Building a superpotential for a potential that changes its power in two dimensions, one function at a time

In the continuum in two dimensions, H = −∇² + V(r) (ħ = 1, mass ½), with V(r) = 4√(1 + r). Bound the lowest level E with m = 0 and with |m| = 2 by factorizing H. Errors are relative to the kinetic energy.

Bounds are rounded outwards (lower ones down, upper ones up). Errors come from the printed numbers, unless stated otherwise.

For m = 0 and any φ(r), let A = d/dr − 1/(2r) + φ. On reduced radial functions H = A†A + L, where L = V + φ′ + φ/r − φ², so E ≥ inf L (Barta), as A†A ≥ 0. If the solution of Au = 0 has a finite norm and energy, it gives the upper bound ⟨L⟩. Maximizing inf L is a convex problem. Of 27 candidate terms, each step adds the one that does best and can be rounded and proved in interval arithmetic, with near ties going to the shorter formula. A few of the others, picked by rank, are compared with it, using unrounded and uncertified optima. The tables give each step's bounds, L at a few radii, and the time to round and prove the lower bound. Errors are measured from the middle of the node count's interval.

1. Alone, r e^(−0.5r) leaves an error of 23%. Using r/(4 + r²) instead would make it 1.5 times as large, and using r e^(−0.25r²) instead would make it 2.0 times as large. With φ = 1.2r e^(−0.5r), L = 4√(1 + r) + 2.4e^(−0.5r) − 0.6r e^(−0.5r) − 1.44r²e^(−r) ≥ 6.218, tightest at r ≈ 1.0.
2. Adding r/√(25 + r²) removes 56% of the error. That gain would be 93% as large with r e^(−0.2r), under 1% with 1/√r and under 1% with a constant. With φ = 0.9r e^(−0.5r) + 1.3r/√(25 + r²), L = 4√(1 + r) + 2.6/√(25 + r²) + 1.8e^(−0.5r) − 0.45r e^(−0.5r) − 1.69r²/(25 + r²) − 2.34r²e^(−0.5r)/√(25 + r²) − 1.3r²/(25 + r²)^(3/2) − 0.81r²e^(−r) ≥ 6.307, tightest at r ≈ 1.4. Here u = √r exp(−1.3√(25 + r²) + 3.6e^(−0.5r) + 1.8r e^(−0.5r)).
3. Adding r e^(−2r) removes 94% of the error. That gain would be 97% as large with r/(4 + r²), 73% with a constant and under 1% with 1/r. With φ = 0.55r e^(−0.5r) + 2.195r/√(25 + r²) + 0.205r e^(−2r), φ′ = 0.275(2 − r)e^(−0.5r) + 54.875/(25 + r²)^(3/2) + 0.205(1 − 2r)e^(−2r) and L ≥ 6.372, tightest at r ≈ 0.51 and 1.7.
4. Adding r/(25 + r²) removes 86% of the error. That gain would be 78% as large with r e^(−0.04r²). With φ = 0.63r e^(−0.5r) + 3.69r/√(25 + r²) + 0.1681r e^(−2r) − 8.708r/(25 + r²), φ′ = 0.315(2 − r)e^(−0.5r) + 92.25/(25 + r²)^(3/2) + 0.1681(1 − 2r)e^(−2r) + 8.708(5 + r)(r − 5)/(25 + r²)² and L ≥ 6.37544, tightest at r ≈ 0.77 and 2.0.
5. Adding r/√(0.25 + r²) removes 77% of the error. That gain would be 85% as large with r/(0.25 + r²). With φ = 0.6433r e^(−0.5r) + 3.759r/√(25 + r²) + 0.171r e^(−2r) − 9.14r/(25 + r²) − 0.00624r/√(0.25 + r²), φ′ = 0.32165(2 − r)e^(−0.5r) + 93.975/(25 + r²)^(3/2) + 0.171(1 − 2r)e^(−2r) + 9.14(5 + r)(r − 5)/(25 + r²)² − 0.01248/(1 + 4r²)^(3/2) and L ≥ 6.37587, tightest at r ≈ 0.66 and 1.7.

A validated node count gives 6.375996342 < E < 6.375996344, with a kinetic energy near 0.700.
step | lower | error | upper | error | L(0.08) | L(0.45) | L(0.96) | L(1.7) | L(3) | time
1 | 6.218 | 23% | u ∉ L² | – | 6.408 | 6.332 | 6.221 | 6.402 | 7.489 | 20 ms
2 | 6.307 | 9.9% | 6.3801 | 0.59% | 6.364 | 6.415 | 6.340 | 6.332 | 6.871 | 50 ms
3 | 6.372 | 0.57% | 6.376091 | 0.014% | 6.3835 | 6.3723 | 6.3746 | 6.3721 | 6.4655 | 90 ms
4 | 6.37544 | 0.079% | 6.375996424 | 0.000012% | 6.37792 | 6.37644 | 6.37558 | 6.37564 | 6.37799 | 0.2 s
5 | 6.37587 | 0.018% | 6.375996393 | 7.1×10⁻⁶% | 6.37624 | 6.37590 | 6.37594 | 6.37587 | 6.37872 | 0.3 s

Refitting without one term multiplies the final unrounded error by 150 (r e^(−0.5r)), 73 (r/√(25 + r²)), 180 (r e^(−2r)), 31 (r/(25 + r²)) and 4.5 (r/√(0.25 + r²)). At step 3 the dual optimum (uncertified), the lowest-energy distribution that these terms can't rule out, puts probabilities 0.541 and 0.459 at r ≈ 0.527 and 1.68. Its ⟨r⟩ ≈ 1.06 and ⟨V⟩ ≈ 5.68 compare with the true 1.05 and 5.68.

For |m| = 2, L = V + φ′ + 5φ/r − φ².

1. Alone, r e^(−0.2r) leaves an error of 7.0%. Using r/√(4 + r²) instead would make it 1.5 times as large, and using a constant instead would make it 3.5 times as large. With φ = 0.78r e^(−0.2r), L = 4√(1 + r) + 4.68e^(−0.2r) − 0.156r e^(−0.2r) − 0.6084r²e^(−0.4r) ≥ 8.662, tightest at r ≈ 3.0.
2. Adding r/√(4 + r²) removes 36% of the error. That gain would be 90% as large with r e^(−4r²). With φ = 1.4r e^(−0.2r) − 1.234r/√(4 + r²), L = 4√(1 + r) + 8.4e^(−0.2r) − 0.28r e^(−0.2r) − 7.404/√(4 + r²) − 1.96r²e^(−0.4r) + 3.4552r²e^(−0.2r)/√(4 + r²) − 1.522756r²/(4 + r²) + 1.234r²/(4 + r²)^(3/2) ≥ 8.695, tightest at r ≈ 0 and 3.2.
3. Adding r e^(−0.04r²) removes 92% of the error. That gain would be 59% as large with r/(25 + r²). With φ = 2.28r e^(−0.2r) − 1.73r/√(4 + r²) − 0.4934r e^(−0.04r²), φ′ = 0.456(5 − r)e^(−0.2r) − 6.92/(4 + r²)^(3/2) + 0.019736(2r² − 25)e^(−0.04r²) and L ≥ 8.7494, tightest at r ≈ 1.9 and 3.4.

A validated node count gives 8.75398 < E < 8.75399, with a kinetic energy near 1.31.
step | lower | error | upper | error | L(0.8) | L(1.7) | L(2.4) | L(3.3) | L(5) | time
1 | 8.662 | 7.0% | u ∉ L² | – | 8.966 | 8.824 | 8.698 | 8.677 | 9.174 | 20 ms
2 | 8.695 | 4.5% | u ∉ L² | – | 8.729 | 8.789 | 8.741 | 8.698 | 9.153 | 60 ms
3 | 8.7494 | 0.35% | u ∉ L² | – | 8.866 | 8.7501 | 8.7505 | 8.7495 | 8.7928 | 90 ms

At step 3 the dual optimum (uncertified), the lowest-energy distribution that these terms can't rule out, puts probabilities 0.58 and 0.42 at r ≈ 1.85 and 3.38. Its ⟨r⟩ ≈ 2.49 and ⟨V⟩ ≈ 7.43 compare with the true 2.51 and 7.44.